Ground-state phase diagram of the Ising model on the cubic lattice of linked octahedra

The infinite cubic lattice of linked octahedra consists of the integer points (x, y, z) with exactly two coordinates divisible by 3, with metric R² = x² + y² + z². Each site has a spin σ = ±1, and H = Σ J σᵢσⱼ, counting each pair once, with couplings labelled by symmetry class.

class | R² | example | pairs per site
1 | 1 | (1,0,0) to (2,0,0) | 1/2
2 | 2 | (1,0,0) to (0,1,0) | 2
5 | 8 | (2,0,0) to (0,2,0) | 2

Bound the ground-state energy per site, E₀, for all real J₁, J₂ and J₅.

With spatial averages C = ⟨σᵢσⱼ⟩, the energy per site is E = (1/2)J₁C₁ + 2J₂C₂ + 2J₅C₅. An inequality that holds in every state of a small cluster can be averaged over all the cluster's symmetry images. That makes it a linear constraint on these moments in any configuration, periodic or not. Below, a, b, c, … are the values on a cluster's sites, in order, and brackets give the classes of their pairs.

On the equilateral triangle a (2,0,0), b (0,2,0), c (0,0,2) [all pairs in class 5], ⟨(a+b+c)²⟩ = 3 + 6C₅ ≥ 1, as the sum is odd, so L₁ = 1 + 3C₅ ≥ 0.
On the equilateral triangle a (1,0,0), b (0,1,0), c (0,0,1) [all pairs in class 2], (a+b+c)² ≥ 1 gives L₂ = 1 + 3C₂ ≥ 0.
On a (1,0,0), b (0,1,0), c (0,2,0), d (2,0,0) [bc, da in class 1; ab in 2; cd in 5], one of a = b, b = c, c ≠ d, d = a must fail. Their failure rates obey (1 − C₂)/2 + 2(1 − C₁)/2 + (1 + C₅)/2 ≥ 1, or L₃ = 2 − 2C₁ − C₂ + C₅ ≥ 0.
On a (2,0,0), b (0,2,0), c (0,1,0), d (1,0,0) [bc, da in 1; cd in 2; ab in 5], one of a = b, b = c, c ≠ d, d = a must fail. Their failure rates obey (1 − C₅)/2 + 2(1 − C₁)/2 + (1 + C₂)/2 ≥ 1, or L₄ = 2 − 2C₁ + C₂ − C₅ ≥ 0.
On the sites of L₃, one of a = b, b ≠ c, c ≠ d, d ≠ a must fail. Their failure rates obey (1 − C₂)/2 + 2(1 + C₁)/2 + (1 + C₅)/2 ≥ 1, or L₅ = 2 + 2C₁ − C₂ + C₅ ≥ 0.
On the sites of L₄, one of a = b, b ≠ c, c ≠ d, d ≠ a must fail. Their failure rates obey (1 − C₅)/2 + 2(1 + C₁)/2 + (1 + C₂)/2 ≥ 1, or L₆ = 2 + 2C₁ + C₂ − C₅ ≥ 0.

These, with the obvious 1 − C₂ ≥ 0 and 1 − C₅ ≥ 0, enclose a polytope with 8 vertices. As E is linear, its least value at a vertex bounds E₀ from below.

vertex | k with Lₖ = 0 | C₁ | C₂ | C₅ | E
I | 3, 4 | 1 | 1 | 1 | (J₁ + 4J₂ + 4J₅)/2
II | 1, 2, 3, 4 | 1 | −1/3 | −1/3 | (3J₁ − 4J₂ − 4J₅)/6
III | 1, 3 | 1/3 | 1 | −1/3 | (J₁ + 12J₂ − 4J₅)/6
IV | 2, 4 | 1/3 | −1/3 | 1 | (J₁ − 4J₂ + 12J₅)/6
V | 1, 5 | −1/3 | 1 | −1/3 | (12J₂ − J₁ − 4J₅)/6
VI | 2, 6 | −1/3 | −1/3 | 1 | (12J₅ − J₁ − 4J₂)/6
VII | 5, 6 | −1 | 1 | 1 | (4J₂ + 4J₅ − J₁)/2
VIII | 1, 2, 5, 6 | −1 | −1/3 | −1/3 | (−3J₁ − 4J₂ − 4J₅)/6

Periodic structures realize these:
I: σ = +1 everywhere.
II: σ = −1 only where y ≡ 1, 2 mod 3 (6-site cell).
III: σ = −1 only where z ≡ 0, 1, 5 mod 6 (12-site cell).
IV: σ = −1 only where z ≡ 0 mod 2 (12-site cell).
V: σ = −1 only where y + z ≡ 0, 1, 5 mod 6 (12-site cell).
VI: σ = −1 only where y + z ≡ 0 mod 2 (12-site cell).
VII: σ = −1 only where x + y + z ≡ 0 mod 2 (12-site cell).
VIII: σ = −1 only where 3x + y + z ≡ 0, 1, 5 mod 6 (12-site cell).

As all 8 are realized, the bound is always exact. A realized vertex is a ground state wherever no adjacent vertex (in brackets) is lower, for example:
II: J₂ + J₅ ≥ 0 (I), 8J₂ ≥ J₁ (III), 8J₅ ≥ J₁ (IV), J₁ ≤ 0 (VIII).
III: J₁ + 8J₅ ≥ 0 (I), J₁ ≥ 8J₂ (II), J₁ ≤ 0 (V).
IV: J₁ + 8J₂ ≥ 0 (I), J₁ ≥ 8J₅ (II), J₁ ≤ 0 (VI).
V: J₁ ≥ 0 (III), 8J₅ ≥ J₁ (VII), J₁ + 8J₂ ≤ 0 (VIII).
VI: J₁ ≥ 0 (IV), 8J₂ ≥ J₁ (VII), J₁ + 8J₅ ≤ 0 (VIII).
VII: J₁ ≥ 0 (I), J₁ ≥ 8J₅ (V), J₁ ≥ 8J₂ (VI), J₂ + J₅ ≤ 0 (VIII).
VIII: J₁ ≥ 0 (II), J₁ + 8J₂ ≥ 0 (V), J₁ + 8J₅ ≥ 0 (VI), J₂ + J₅ ≥ 0 (VII).

The last table starts from the box in which each moment has its own range, and admits the Lₖ by cluster size. It counts the region's vertices and those that a structure realizes. The searches whose results were kept took 0.5 s.

inequalities | vertices | realized | relative volume
none | 8 | 2 | 2.89
up to 3 sites | 8 | 4 | 1.29
up to 4 sites | 8 | 8 | 1.00